Grand potential of free fermions on a three-dimensional net with coordination 6 at T = 1/4

The infinite net has sites A, B and C in each cell (r₁,r₂,r₃). The bonds are A–A(0,0,1), A–B, A–B(1,−1,0), A–C(0,0,−1), A–C(1,0,−1), B–B(0,0,1), B–C, B–C(0,1,0), C–C(0,0,1) and their translates, where a bare letter means cell 0. Spinless fermions hop with the one-particle matrix h, whose elements are −1 on every bond, with site energies 1 on A and −1 on B, C measured from the chemical potential. With Boltzmann's constant 1, bound W = −1/6 − T ln 2 − Ω, where Ω is the grand potential per site.

Bounds are rounded outwards (lower ones down, upper ones up), and the gaps between them come from the printed numbers.

Over h's eigenvalues ε, Ω = ⟨ε⟩/2 − T⟨ln 2cosh(ε/2T)⟩. So W is the mean of g(x) = (1/4) ln cosh(2√x) over the spectrum of x = h². As a sum of T ln(1 + x/ν²) over Matsubara frequencies ν, g has derivatives of alternating sign. The largest absolute row sum of h is 7, so x ≤ 49.

Summing the squares in a row of hᵏ gives the diagonal of h²ᵏ.
At A, h²: 7×1² = 7; h⁴: 7² + 4×3² + 6×2² + 10×1² = 119; h⁶: 2×20² + 4×17² + 11² + 4×6² + 4×5² + 8×4² + 10×3² + 30×1² = 2569; h⁸: 119² + 4×70² + 4×53² + 2×42² + 4×33² + 6×32² + 4×16² + 2×14² + 12×10² + 4×8² + 8×7² + 12×6² + 12×5² + 26×4² + 6×2² + 18×1² = 63479.
At B and C, h²: 7×1² = 7; h⁴: 7² + 4×3² + 8×2² + 10×1² = 127; h⁶: 2×20² + 2×19² + 2×17² + 15² + 2×7² + 6×6² + 4×5² + 8×4² + 12×3² + 26×1² = 3001.

For k = 0, 1, …, the moments mₖ = ⟨xᵏ⟩ begin 1, 7, 373/3, 2857, 74839, 2136317, 194685067/3, 2066435035. The means of (49 − x)xᵏ begin 42, 656/3, 9706/3, 65154, 1530794, 119353532/3.

A Gauss, Radau or Lobatto rule replaces the spectrum by a few weighted nodes with the same moments up to order K, fixing none, one or both ends of x's range as nodes. The others are the roots of a polynomial that is orthogonal under the weight which vanishes at those ends. The rule integrates a Hermite interpolant of g, whose remainder has one sign, so rules with a node at 0 give lower bounds and the others upper bounds.
K = 1: Lobatto gives (6/7) g(0) + (1/7) g(49), so W ≥ 0.475.
   Gauss gives g(7), so W ≤ 1.150.
K = 2: Radau gives (226/373) g(0) + (147/373) g(373/21), so W ≥ 0.762.
   Radau gives 0.95904 g(328/63) + (113/2759) g(49) ≈ 0.9280 + 0.1363, so W ≤ 1.065.
K = 3: Lobatto gives 0.5555 g(0) + 0.4321 g(4853/328) + 0.01239 g(49) ≈ 0 + 0.756 + 0.041, so W ≥ 0.797.
   Gauss, from the roots of 339x² − 8940x + 20431, gives 0.7902 g(2.528) + 0.2098 g(23.84) ≈ 0.492 + 0.476, so W ≤ 0.968.
K = 4: Radau, from the roots of 20431x² − 758937x + 5141400, gives 0.4608 g(0) + 0.42566 g(8.9132) + 0.11356 g(28.233) ≈ 0 + 0.5616 + 0.2820, so W ≥ 0.843.
   Radau, from the roots of 198155x² − 4565269x + 8504159, gives 0.7452 g(2.044) + 0.2503 g(20.99) + 0.004546 g(49) ≈ 0.4042 + 0.5300 + 0.0151, so W ≤ 0.950.
K = 5: Lobatto, from the roots of x² − 32.79x + 187.2, gives 0.4282 g(0) + 0.4198 g(7.362) + 0.1501 g(25.43) + 0.001880 g(49) ≈ 0 + 0.497 + 0.352 + 0.006, so W ≥ 0.855.
   Gauss, from the roots of 3553643x³ − 170283255x² + 1903729440x − 2306979426, gives 0.6598 g(1.376) + 0.2792 g(14.91) + 0.06098 g(31.63) ≈ 0.274 + 0.491 + 0.161, so W ≤ 0.926.

Gaps are relative to the last row's midpoint, W ≈ 0.896, and some odd K are skipped.
K | W ≥ | W ≤ | gap/W
6 | 0.872 | 0.920 | 5.4%
7 | 0.877 | 0.911 | 3.8%
8 | 0.884 | 0.908 | 2.7%
10 | 0.890 | 0.903 | 1.5%
12 | 0.8929 | 0.8993 | 0.71%
14 | 0.8943 | 0.8978 | 0.39%
These rules and 14 exact moments took 0.4 s. The high-temperature series begins 7/2 − 373/9 + 45712/45 − 10178104/315 ≈ −31334, with growing terms. Over a range of T, K = 8 gives:
T | W ≥ | W ≤
1 | 0.587445 | 0.587533
1/2 | 0.7692 | 0.7732
1/4 | 0.884 | 0.908
1/8 | 0.944 | 0.991
1/16 | 0.974 | 1.034

The derivatives of ½√x tanh(√x/2T) and of √x alternate too. At K = 14, the first gives the energy −1.210 ≤ ⟨H − μN⟩ ≤ −1.195 per site, hence for the entropy s = (⟨H − μN⟩ − Ω)/T, 0.097 ≤ s ≤ 0.172. The second gives −1.230 ≤ Ω ≤ −1.199 at T = 0.